Cluster expansion of a lattice gas on the tetragonal lattice of chains: how to share the energy among clusters

The infinite tetragonal lattice of chains consists of the integer points (x, y, z), with metric R² = 3x² + 3y² + z². Each site has an occupation n = 0 or 1, and H = Σ V nᵢnⱼ + Σ W nᵢnⱼnₖ + Σ Y nᵢnⱼnₖnₗ − Σ μ nᵢ, counting each pair once, with couplings labelled by symmetry class. W acts on every image of the straight row (0,0,0), (0,0,1), (0,0,2) (1 per site). Y acts on every image of the rectangle (0,0,0), (1,0,0), (0,0,1), (1,0,1) (2 per site).

class | R² | example | pairs per site
1 | 1 | (0,0,0) to (0,0,1) | 1
2 | 3 | (0,0,0) to (1,0,0) | 2

Bound the ground-state energy per site, E₀, for (V₁, V₂, W, Y, μ) = (3, −1, −1, 1, 7), (5, 2, 1, 1, 21) and (4, −1, 1, 1, 4).

With spatial averages θ = ⟨n⟩, P = ⟨nᵢnⱼ⟩, T = ⟨nᵢnⱼnₖ⟩ and U = ⟨nᵢnⱼnₖnₗ⟩, the energy per site is E = V₁P₁ + 2V₂P₂ + WT + 2YU − μθ. If a cluster's energy ε averages to E over its symmetry images, then E₀ ≥ min ε. Equal shares divide each coefficient by the number of such terms in the cluster. Optimized shares, from a linear program, move weight between terms that are congruent under the lattice's symmetries. Consistent marginals also allow differences of congruent products that are not in H, which average to zero too. Every bound is checked exactly on all states. The clusters need not be nested, and a site's letter also stands for its value.

sites | cluster | terms in θ, P₁, P₂, T, U | states up to symmetry
6 | a (0,0,0), b (1,0,0), c (0,0,1), d (1,0,1), e (0,0,2), f (1,0,2) | 6, 4, 3, 2, 2 | 24
8 | a (0,0,−1), b (1,0,−1), c (0,0,0), d (1,0,0), e (0,0,1), f (1,0,1), g (0,0,2), k (1,0,2) | 8, 6, 4, 4, 3 | 76
12 | a (0,0,0), b (1,0,0), c (0,1,0), d (1,1,0), e (0,0,1), f (1,0,1), g (0,1,1), k (1,1,1), l (0,0,2), m (1,0,2), o (0,1,2), p (1,1,2) | 12, 8, 12, 4, 8 | 378
13 | a (0,0,−1), b (0,−1,0), c (−1,0,0), d (0,0,0), e (1,0,0), f (0,1,0), g (0,−1,1), k (−1,0,1), l (0,0,1), m (1,0,1), o (0,1,1), p (0,0,2), r (0,0,3) | 13, 8, 8, 3, 4 | 1760

The 6-site cluster can be checked by hand. The table below lists its states up to symmetry, with their sums of the terms in θ, P₁, P₂, T, U, and their energies.
For (3, −1, −1, 1, 7), equal shares for (θ, P₁, P₂, T, U) are (−7/6, 3/4, −2/3, −1/2, 1), which gives ε₁ ≥ −37/6. Adding (11/24)(ab + ef) − (11/12)cd, which averages to 0, gives ε₁′ ≥ −21/4.
For (5, 2, 1, 1, 21), equal shares are (−7/2, 5/4, 4/3, 1/2, 1), which gives ε₂ ≥ −71/6. Adding (5/12)(ab + ef) − (5/6)cd, which averages to 0, gives ε₂′ ≥ −11.
For (4, −1, 1, 1, 4), equal shares are (−2/3, 1, −2/3, 1/2, 1), which gives ε₃ ≥ −4. Adding (1/4)(a + b + e + f) − (1/2)(c + d), which averages to 0, gives ε₃′ ≥ −3.

abcdef | sums of its terms | 12ε₁ | 24ε₁′ | 12ε₂ | 4ε₂′ | 6ε₃ | 12ε₃′
000000 | 0, 0, 0, 0, 0 | 0 | 0 | 0 | 0 | 0 | 0
000001 | 1, 0, 0, 0, 0 | −14 | −28 | −42 | −14 | −4 | −5
000011 | 2, 0, 1, 0, 0 | −36 | −61 | −68 | −21 | −12 | −18
000100 | 1, 0, 0, 0, 0 | −14 | −28 | −42 | −14 | −4 | −14
000101 | 2, 1, 0, 0, 0 | −19 | −38 | −69 | −23 | −2 | −7
000110 | 2, 0, 0, 0, 0 | −28 | −56 | −84 | −28 | −8 | −19
000111 | 3, 1, 1, 0, 0 | −41 | −71 | −95 | −30 | −10 | −20
001100 | 2, 0, 1, 0, 0 | −36 | −94 | −68 | −26 | −12 | −36
001101 | 3, 1, 1, 0, 0 | −41 | −104 | −95 | −35 | −10 | −29
001111 | 4, 2, 2, 0, 1 | −42 | −95 | −94 | −33 | −6 | −18
010001 | 2, 0, 0, 0, 0 | −28 | −56 | −84 | −28 | −8 | −10
010010 | 2, 0, 0, 0, 0 | −28 | −56 | −84 | −28 | −8 | −10
010011 | 3, 0, 1, 0, 0 | −50 | −89 | −110 | −35 | −16 | −23
010101 | 3, 2, 0, 1, 0 | −30 | −60 | −90 | −30 | 3 | 6
010110 | 3, 1, 0, 0, 0 | −33 | −66 | −111 | −37 | −6 | −12
010111 | 4, 2, 1, 1, 0 | −52 | −93 | −116 | −37 | −5 | −7
011001 | 3, 0, 0, 0, 0 | −42 | −84 | −126 | −42 | −12 | −24
011011 | 4, 1, 1, 0, 0 | −55 | −99 | −137 | −44 | −14 | −25
011101 | 4, 2, 1, 1, 0 | −52 | −126 | −116 | −42 | −5 | −16
011110 | 4, 2, 1, 0, 0 | −46 | −114 | −122 | −44 | −8 | −22
011111 | 5, 3, 2, 1, 1 | −53 | −117 | −115 | −40 | −1 | −5
110011 | 4, 0, 2, 0, 0 | −72 | −122 | −136 | −42 | −24 | −36
110111 | 5, 2, 2, 1, 0 | −74 | −126 | −142 | −44 | −13 | −20
111111 | 6, 4, 3, 2, 2 | −60 | −120 | −108 | −36 | 6 | 12

For (3, −1, −1, 1, 7), take vacancies only at (0,0,0), with periods (0,0,2), (1,1,0), (1,−1,0) (4-site cell, space group P4/mmm). Its moments (θ, P₁, P₂, T, U) are (3/4, 1/2, 1/2, 1/2, 0), so E₀ ≤ −21/4. The table gives a lowest state of each cluster under equal shares, and its lower bounds. Gaps, in brackets, are relative to the ordering energy (a uniformly random configuration’s energy minus this one’s), −13/4 + 21/4 = 2. Consistent marginals gain nothing over optimized shares on these clusters.

sites | lowest state | equal | optimized
6 | 110111 | −37/6 (46%) | −21/4
8 | 11011111 | −131/24 (10%) | −21/4
12 | 111101101111 | −37/6 (46%) | −21/4
13 | 1110111111111 | −865/156 (15%) | −21/4

So E₀ = −21/4. On 6 sites equal shares pick 110111, which, averaged over the cluster's symmetries, gives ⟨cd⟩ = 0 but ⟨ab⟩ = 1, although these are congruent.

For (5, 2, 1, 1, 21), take vacancies only where x + y − z ≡ 0 mod 3 (3-site cell, space group C2/m). Its moments are (2/3, 1/3, 1/3, 0, 0), so E₀ ≤ −11. Gaps, in brackets, are relative to the ordering energy, −8 + 11 = 3. Consistent marginals gain nothing over optimized shares on these clusters.

sites | lowest state | equal | optimized
6 | 110111 | −71/6 (28%) | −11
8 | 11011011 | −145/12 (36%) | −11
12 | 111101101111 | −71/6 (28%) | −11
13 | 1110111101111 | −1523/104 (121%) | −11

So E₀ = −11.

For (4, −1, 1, 1, 4), take particles only where z ≡ 0 mod 2 (2-site cell, space group P4/mmm). Its moments are (1/2, 0, 1/2, 0, 0), so E₀ ≤ −3. Gaps, in brackets, are relative to the ordering energy, −5/4 + 3 = 7/4. Consistent marginals gain nothing over optimized shares on these clusters. An entry “same” repeats the bound to its left.

sites | lowest state | equal | optimized
6 | 110011 | −4 (57%) | −3
8 | 00110011 | −3 | same
12 | 111100001111 | −4 (57%) | −3
13 | 1000001111101 | −41/13 (8.8%) | −3

So E₀ = −3. On 6 sites equal shares pick 110011, which gives ⟨c⟩ = 0 but ⟨a⟩ = 1.

The linear programs for the two largest clusters took 0.2 s on 12 sites and 2 s on 13 sites.